A waveguide of width 2 with one bulge

x | 0 | 3 | 5 | 11 | 17 | 18
ceiling | 2 | 0 | −2 | −1 | −4 | −4
floor | 0 | −1 | −3 | −4 | −5 | −6

Two hard walls run straight between these heights, and level beyond them. Bound the eigenvalues λₙ of −∇² below the continuum.

Bounds are rounded outwards (lower ones down, upper ones up), and all levels with the potential V are rounded down. Gaps and percentages come from the printed numbers, and those over 300% keep two significant digits.

The continuum's edge is π²/4 = 2.467401. A cross-section of width w costs at least V = π²/w², so the lowest level of −f″ + Vf is a lower bound. Trial states f(x) times the local transverse ground state instead see W = V + (π²(a² + ab + b²)/3 + (a − b)²/4)/w², where a and b are the floor's and ceiling's slopes. So every level of −f″ + Wf is an upper bound (Born–Huang).

x | w | a, b | Ww²
0 to 3 | 2 to 1 | −1/3, −2/3 | 34π²/27 + 1/36 = 12.46
3 to 5 | 1 | −1, −1 | 2π² = 19.74
5 to 11 | 1 to 3 | −1/6, 1/6 | 109π²/108 + 1/36 = 9.989
11 to 17 | 3 to 1 | −1/6, −1/2 | 121π²/108 + 1/36 = 11.09
17 to 18 | 1 to 2 | −1, 0 | 4π²/3 + 1/4 = 13.41

At the energy edge − κ², the solution that decays on the left starts with f′/f = κ. By Sturm, a level lies lower exactly if f has a node or ends with f′/f < −κ. In unit steps, integrate with each step's least V at κ = 1.1, and with its largest W at κ = 0.75. The integration carries unrounded values.

to x | w there | least V | f′/f | largest W | f′/f
1 | 5/3 | 2.467 | 1.100 | 4.484 | 1.560
2 | 4/3 | 3.553 | 1.492 | 7.007 | 2.250
3 | 1 | 5.552 | 2.062 | 12.456 | 3.246
4 | 1 | 9.870 | 2.932 | 19.739 | 4.2
5 | 1 | 9.870 | 2.935 | 19.739 | 4.2
6 | 4/3 | 5.552 | 2.084 | 9.989 | 2.847
7 | 5/3 | 3.553 | 1.538 | 5.619 | 1.943
8 | 2 | 2.467 | 1.141 | 3.596 | 1.339
9 | 7/3 | 1.813 | 0.819 | 2.497 | 0.864
10 | 8/3 | 1.388 | 0.529 | 1.835 | 0.420
11 | 3 | 1.097 | 0.230 | 1.405 | −0.122
12 | 8/3 | 1.097 | 0.048 | 1.559 | −0.597
13 | 7/3 | 1.388 | 0.166 | 2.036 | −1.103
14 | 2 | 1.813 | 0.558 | 2.771 | −3.154
15 | 5/3 | 2.467 | 1.023 | 3.991 | node
16 | 4/3 | 3.553 | 1.487 | 6.236 | –
17 | 1 | 5.552 | 2.061 | 11.085 | –
18 | 2 | 2.467 | 1.177 | 13.409 | –

The first ends above −1.1 with no node, so no level is below 1.257. The second has a node, so λ₁ ≤ 1.905. These and finer steps give these levels, where with V only the first is a bound:

step | levels with V | with W
1 | 1.437, 2.131 | 1.901
1/4 | 1.541, 2.303 | 1.720
1/32 | 1.578, 2.358 | 1.677

Cutting off a lead 1.5 widths down with a Robin wall of coefficient κ leaves a tail that costs at least its threshold minus κ². So λₙ is at least the smaller of that and the cut region's n-th level, which finite elements bound by Lehmann–Goerisch. The same functions, with tails that decay at the rate κ, give upper bounds. Binding is the edge minus the upper bound.

n | κ | lower | upper | binding/edge | gap/binding
1 | 0.9002 | 1.65672 | 1.65674 | 32.9% | 0.0025%
2 | 0.08834 | 2.459589 | 2.459591 | 0.32% | 0.026%

Neumann cuts at x = 0 and 18 leave level 3 at or above 3.184, so exactly two levels lie below the edge. Of the binding energies of the first two, in steps of 1/32, V gives 110% and 1400%, and W gives 98% and nothing.